Quantum Max Cut on a graph with 7 vertices and 9 edges

On 7 qubits, hᵢⱼ = (1 − SWAPᵢⱼ)/2 projects on a singlet. Bound the top eigenvalue λ of Σ hᵢⱼ over the 9 edges 1–2, 2–3, 2–6, 3–4, 3–5, 3–6, 4–5, 5–6, 6–7.

Bounds are rounded outwards (lower ones down, upper ones up). Percentages come from the printed bounds, and the share of λ that the matching achieves is rounded down.

Any state's score bounds λ from below. A maximum cut, {1,3,5,7} | {2,4,6}, misses 2–6, 3–5, and scores 7/2 as a product state. Singlets on the matching 2–3, 4–5, 6–7 leave 1/4 on the other edges, and score 3 + 6/4 = 4.5.

From above, a star of d edges has Σh ≤ (d+1)/2, so the positive parts of 2⟨h⟩ − 1 form a fractional matching. Its dual, yᵢ + yⱼ ≥ 1 with y = 1 on {2,6} and 1/2 on {3,4,5} (0 elsewhere), gives λ ≤ (9 + 3.5)/2 = 6.25.

Squares of Hermitian operators are nonnegative, and expand by h² = h and {hᵢⱼ, hᵢₖ} = (hᵢⱼ + hᵢₖ − hⱼₖ)/2.
  (4 − 3h₁₂ − 2h₂₃ − h₂₆)² = 16 − 10.5h₁₂ − 8h₂₃ − 4.5h₂₆ − 3h₁₃ − 1.5h₁₆ − h₃₆, weight 27
  (6 − h₂₆ − 2h₃₆ − 3(h₅₆ + h₆₇))² = 36 − 7h₂₆ − 13h₃₆ − 18(h₅₆ + h₆₇) − h₂₃ − 1.5(h₂₅ + h₂₇) − 3(h₃₅ + h₃₇) − 4.5h₅₇, weight 16
  (3 − 2(h₂₃ + h₂₆ + h₃₆))² = 9 − 6(h₂₃ + h₂₆ + h₃₆), weight 9
  (3 − 2(h₃₄ + h₃₅ + h₄₅))² = 9 − 6(h₃₄ + h₃₅ + h₄₅), weight 48
The weighted sum is ≥ 0, with constant 27×16 + 16×36 + 9×9 + 48×9 = 1521. Dropping non-edges, each coefficient of −h should reach 288:
  1–2: 27×10.5 = 283.5, short by 4.5
  2–3: 27×8 + 16×1 + 9×6 = 286, short by 2
  2–6: 27×4.5 + 16×7 + 9×6 = 287.5, short by 0.5
  3–4: 48×6 = 288
  3–5: 16×3 + 48×6 = 336
  3–6: 27×1 + 16×13 + 9×6 = 289
  4–5: 48×6 = 288
  5–6: 16×18 = 288
  6–7: 16×18 = 288
Since h ≤ 1, λ ≤ (1521 + 7)/288 < 5.3056.

Diagonalization certifies 5.06217 ≤ λ ≤ 5.06218. Measured from the lower end, the stars are 23% off and these squares 4.8%. At level k of a hierarchy, a semidefinite program finds the best sum of squares of degree-k polynomials in Paulis or swaps:
  Pauli level 1 (21 moments): λ ≤ 6.6484, 31% off
  swap level 1 (126 moments): λ ≤ 5.1042, 0.83% off
  Pauli level 2 (126 moments): λ ≤ 5.0742, 0.24% off
  swap level 2 (231 moments, 1 s): λ ≤ 5.06218, <0.001% off

Uncertified ⟨h⟩ at swap level 1 (in brackets, the top eigenstate): 0.89 (0.92) on 1–2, 0.51 (0.46) on 2–3, 0.34 (0.32) on 2–6, 0.73 (0.73) on 3–4, 0.09 (0.05) on 3–5, 0.48 (0.51) on 3–6, 0.67 (0.70) on 4–5, 0.66 (0.66) on 5–6, 0.73 (0.72) on 6–7. The relaxation puts 7.520 on the 21 pairs within {1…7}, where a total spin ≥ 1/2 allows (7 − 1)(7 + 3)/8 = 7.5. That constraint alone gains almost nothing.

Total spin 7/2 scores 0. For each lower total spin S, the top eigenvalue, and its bound from swap level 1 with ⟨hS²⟩ = S(S+1)⟨h⟩ imposed:
  S = 5/2, irrep [6,1], dimension 7 − 1 = 6: 2.656; bound 2.657
  S = 3/2, irrep [5,2], dimension 21 − 7 = 14: 4.273; bound 4.338
  S = 1/2, irrep [4,3], dimension 35 − 21 = 14: 5.062; bound 5.101
Only S = 1/2 has a bound reaching λ.

By the printed squares alone, the matching achieves 4.5/5.3056 ≥ 84.8% of λ.